Free energy of the Blume–Capel model on the Lieb lattice with two types of bond

The infinite Lieb lattice has sites A, B and C in each cell (x,y). With a bare letter meaning cell 0, the bonds of type 1 are the translates of A–B and A–C; those of type 2 are the translates of A–B(−1,0) and A–C(0,−1). Each site has a spin σ = +1, 0 or −1. The Boltzmann weight has a factor 2^(σᵢσⱼ) for each bond of type 1, (1/3)^(σᵢσⱼ) for each bond of type 2 and (1/5)^(σᵢ²) for each site. Z sums these weights on a box of N sites with free boundaries. Bound p = lim (ln Z)/N, which is −βf per site.

Bounds are rounded outwards (lower ones down, upper ones up). Gaps and percentages come from the printed numbers.

Give the states +, 0, − independent probabilities (1/7, 5/7, 1/7) on every site. By Gibbs–Bogoliubov, p is at least any state's entropy plus its mean log weight, here 0.7963 + (2/7) ln(1/5), so p ≥ 0.3364.

Order the sites by y, then x, then letter, and write the weight as a product of one factor W per site, which depends on that site and on a few earlier ones, its shield. Summing over the last site turns its W into a number R(shield), and so on backwards, so each site multiplies Z by between min R and max R. Moving a positive factor from some sites in one W to their translates in another leaves p unchanged, and can make R more even. Each site is numbered 0, and its shield 1, 2, … is the first k of its list, but always includes those before the semicolon, with which it interacts.
A: B(−1,0), C(0,−1); C(1,−1), C(−1,0), C(2,−1), C(−2,0), C(3,−1)
B: A; C(1,−1), C(2,−1), C(3,−1), C(−1,0), C(4,−1), C(−2,0)
C: A; C(−1,0), B, C(1,−1), C(−2,0), C(2,−1), C(−3,0)
Shield states are listed up to reversing all spins.

With nothing moved, only the sites that interact with site 0 matter.
A: W = (1/3)^(σ₀σ₁ + σ₀σ₂) · (1/5)^(σ₀²), so R(++) = 1/45 + 1 + 9/5 = 127/45, R(+0) = R(0+) = 1/15 + 1 + 3/5 = 5/3, R(+−) = R(00) = 2×1/5 + 1 = 7/5.
B: W = 2^(σ₀σ₁) · (1/5)^(σ₀²), so R(+) = 2/5 + 1 + 1/10 = 3/2, R(0) = 2×1/5 + 1 = 7/5.
C: W = 2^(σ₀σ₁) · (1/5)^(σ₀²), so R(+) = 2/5 + 1 + 1/10 = 3/2, R(0) = 2×1/5 + 1 = 7/5.
Hence 7/5 × 7/5 × 7/5 ≤ e^(3p) ≤ 127/45 × 3/2 × 3/2, and 0.336 ≤ p ≤ 0.617.

At k = 2, move factors from 1 of A to 0 of B; 2 of A to 0 of C; 2 of B to 0 of C; 1 of C to 0 of A and 1,2 of A to 0,2 of B.
A: W = (1/3)^(σ₀σ₁ + σ₀σ₂) · (1/5)^(σ₀²) · (5/6)^(σ₁² + σ₂²) · (13/12)^(σ₀²) · (7/10)^(σ₁σ₂), so R(++) = 0.012 + 0.486 + 0.948 = 1.446, R(+0) = R(0+) = 0.060 + 0.833 + 0.542 = 1.435, R(+−) = 2×0.215 + 0.992 = 1.422, R(00) = 2×0.2167 + 1 ≈ 1.433.
B: W = 2^(σ₀σ₁) · (1/5)^(σ₀²) · (6/5)^(σ₀²) · (49/50)^(σ₂²) · (10/7)^(σ₀σ₂), so R(++) = 0.672 + 0.980 + 0.082 = 1.734, R(+0) = 0.480 + 1 + 0.120 = 1.600, R(+−) = 0.329 + 0.980 + 0.168 = 1.477, R(0+) = 0.336 + 0.980 + 0.165 = 1.481, R(00) = 2×0.240 + 1 = 1.480.
C: W = 2^(σ₀σ₁) · (1/5)^(σ₀²) · (6/5)^(σ₀²) · (50/49)^(σ₀²) · (12/13)^(σ₁²), so R(++) = R(+0) = R(+−) = 288/637 + 12/13 + 72/637 = 948/637, R(0+) = R(00) = 2×12/49 + 1 = 73/49.
Hence, rounding outwards, 1.421 × 1.477 × 948/637 ≤ e^(3p) ≤ 1.446 × 1.735 × 73/49, and 0.379 ≤ p ≤ 0.440.

At k = 3, move factors from 1 of A to 0 of B; 2 of A to 0 of C; 1 of B to 0 of A; 1 of C to 0 of A; 1,2 of A to 0,2 of B; 2,3 of A to 2,0 of C and 1,2 of B to 0,3 of A.
A: W = (1/3)^(σ₀σ₁ + σ₀σ₂) · (1/5)^(σ₀²) · (17/20)^(σ₁²) · (24/29)^(σ₂²) · (27/25)^(σ₀²) · (29/27)^(σ₀²) · (11/16)^(σ₁σ₂) · (38/37)^(σ₂σ₃) · (25/23)^(σ₀σ₃), so R(+++) = 1.465, R(++0) = 1.506, R(++−) = 1.551, R(+0+) = 1.466, R(+00) = 1.507, R(+0−) = 0.0605 + 0.8500 + 0.6430 ≈ 1.554, R(+−+) = 0.251 + 0.996 + 0.213 = 1.460, R(+−0) = 1.498, R(+−−) = 1.540, R(0++) = 1.466, R(0+0) = 1.468, R(0+−) = 1.473, R(00+) = 1.466, R(000) = 1.464.
B: W = 2^(σ₀σ₁) · (1/5)^(σ₀²) · (20/17)^(σ₀²) · (25/27)^(σ₁²) · (16/11)^(σ₀σ₂) · (23/25)^(σ₁σ₂), so R(+++) = R(++0) = R(++−) = 0.583 + 0.852 + 0.069 = 1.504, R(+−+) = R(+−0) = R(+−−) = 0.326 + 1.006 + 0.172 = 1.504, R(0++) = R(0+0) = R(0+−) = 0.342 + 1 + 0.162 = 1.504, and otherwise R = 1.471.
C: W = 2^(σ₀σ₁) · (1/5)^(σ₀²) · (29/24)^(σ₀²) · (27/29)^(σ₁²) · (37/38)^(σ₀σ₂), so R(+++) = R(++0) = R(++−) = 0.438 + 0.931 + 0.116 = 1.485, R(+0+) = R(+00) = R(+0−) = 0.450 + 0.931 + 0.113 = 1.494, R(+−+) = R(+−0) = R(+−−) = 0.462 + 0.931 + 0.110 = 1.503, R(0++) = R(0+0) = R(0+−) = 0.2353 + 1 + 0.2482 ≈ 1.484, R(00+) = R(000) = 2×0.2417 + 1 ≈ 1.483.
Hence, rounding outwards, 1.460 × 1.470 × 1.483 ≤ e^(3p) ≤ 1.554 × 1.505 × 1.503, and 0.385 ≤ p ≤ 0.420.

Next, arbitrary moved factors are optimized for each side separately, the lower one by a local search. The upper bound is then the Markov entropy decomposition, which replaces the entropy per site by that of a site given its shield. Gaps are relative to Δ = p − 0.0257, the gain over uniformly random states, which is 0.369 at the midpoint of the best bounds.
k | shield states | p ≥ | p ≤ | gap/Δ | time
1 | 9 | 0.350 | 0.438 | 24% | 0.2 s
2 | 15 | 0.384 | 0.405 | 5.7% | 0.2 s
3 | 42 | 0.3926 | 0.3959 | 0.89% | 0.2 s
4 | 123 | 0.3934 | 0.3951 | 0.46% | 0.4 s
5 | 366 | 0.39407 | 0.39438 | 0.084% | 0.7 s
6 | 1,095 | 0.39416 | 0.39430 | 0.038% | 2 s
7 | 3,282 | 0.394212 | 0.394243 | 0.0084% | 16 s

Adding C(1,−1) for A, C(2,−1) for B and B for C at k = 3 divides the gap by 6.4, while adding C(−1,0) for A, C(3,−1) for B and C(1,−1) for C at k = 4 removes 48% of it. The Bethe approximation, 0.394206, lies 0.0016% of Δ below the best lower bound. At k = 5, the upper bound is 0.617 with nothing moved, 0.4378 with one-site factors, 0.39446 with pairs and 0.39438 with triples, as with all factors.

The local distribution that attains the k = 7 upper bound has, uncertified, ⟨σᵢσⱼ⟩ = 0.093 on type 1, ⟨σᵢσⱼ⟩ = −0.137 on type 2 and ⟨σᵢ²⟩ = 0.370, against 0, 0 and 0.286 in the product state. With the weight (1/5)^(σᵢ²) changed to w^(σᵢ²), the bounds on p are these.
w | product state ≥ | k = 5 ≥ | k = 5 ≤
1/15 | 0.124 | 0.13436352 | 0.13436422
1/8 | 0.223 | 0.250810 | 0.250839
1/6 | 0.287 | 0.33154 | 0.33168
1/5 | 0.336 | 0.39407 | 0.39438
1/4 | 0.405 | 0.48394 | 0.48474
1/3 | 0.511 | 0.6226 | 0.6250
1/2 | 0.764 | 0.8613 | 0.8686